Delsarte–Yudin bounds for 26 particles on the sphere S⁴ with the soft-core repulsion 1/(1 + (r/1.5)⁶)

N = 26 classical particles lie on the unit sphere in ℝ⁵, and r is the chord between two. The energy E sums 1/(1 + (r/1.5)⁶) over all 325 pairs, and E₀ is its minimum. Particles may coincide.

Bounds are rounded outwards (lower ones down, upper ones up). Gaps and the slack on the trial come from the printed bounds, and shares of the slack are rounded so that they add up.

Write 1/(1 + (r/1.5)⁶) as f(t), with t = x·y = 1 − r²/2. The zonal polynomials of S⁴ are P₁ = t, P₂ = (5t² − 1)/4, P₃ = (7t³ − 3t)/4, P₄ = (21t⁴ − 14t² + 1)/8, P₅ = (33t⁵ − 30t³ + 5t)/8, … By the addition theorem, each structure factor S_k = 1 + (1/13) Σ_pairs P_k(t) is a sum of squares. For h = Σ c_k P_k,
E = 338 c₀ − 13 h(1) + Σ_pairs (f − h) + 13 Σ_(k≥1) c_k S_k,
so E₀ ≥ 338 c₀ − 13 h(1) if h ≤ f and c₁, c₂, … ≥ 0. Numerically f = 0.598 + 0.568 P₁ + 0.00773 P₂ − 0.180 P₃ − 0.0512 P₄ + 0.0383 P₅ + 0.0263 P₆ + … The negative P₃ term rules out h = f.

Linear programs find h, and interval arithmetic proves h ≤ f. The dual optimum (uncertified) gives a particle w partners at each contact point t, and its first negative S_k shows the least degree worth trying next.
degree | t (w) with w ≥ 0.01 | f(t) | lower bound | next S_k ≤ −0.002 (k ≤ 20) | seconds
1 | −0.417 (18.3), 1 (6.7) | 0.334, 1 | 166.024 | – | 0.04

The best of 300 descents puts the particles on 4 sites, to within r = 0.02: 2 sites holding 7 and 2 sites holding 6. Pairs of sites lie at t = −0.386 (×1), −0.333 (×4), −0.277 (×1). Its S_k start 0.011, 4.4, 10, 5.8, 4.9, 7.9. Its verified energy gives 166.024 ≤ E₀ ≤ 166.755. Random positions average 194.42, so the correlation energy (the amount that the upper bound saves) is 27.67. Relative to the correlation energy, the gap is 2.6% at degree 1.

A short certificate is exactly
h = 0.5295 + 0.47 P₁,
with h ≤ f proved on 9 subintervals. It has h(1) = 0.9995 against f(1) = 1, so E₀ ≥ 165.977. Its slack on the trial is 0.778. From unrounded values, S₁ supplies 8.7% of that. The table shares out the rest, assigning the trial's pairs to the nearest local minimum of f − h.
t | P₁ | f | h | pairs | share of slack
−0.418 | −0.418 | 0.3331 | 0.3330 | 253 | 86.7%
1 | 1 | 1.0000 | 0.9995 | 72 | 4.6%

The same h gives E₀ ≥ 0.26475N² − 0.49975N for every N.
N | lower | trial's sites × occupancy | upper
24 | 140.502 | 1×7 + 2×6 + 1×5 | 141.305
25 | 152.975 | 1×7 + 3×6 | 153.679
26 | 165.977 | 2×7 + 2×6 | 166.755
27 | 179.509 | 3×7 + 1×6 | 180.299
28 | 193.571 | 4×7 | 194.328

Must particles come close? If all pairs have r ≥ r₀, h ≤ f is only needed there, and degree 20 gives E ≥ 166.075 for r₀ = 0.05, E ≥ 166.228 for r₀ = 0.1 and E ≥ 166.841 for r₀ = 0.2. The last exceeds the upper bound, so every ground state has a pair with r < 0.2.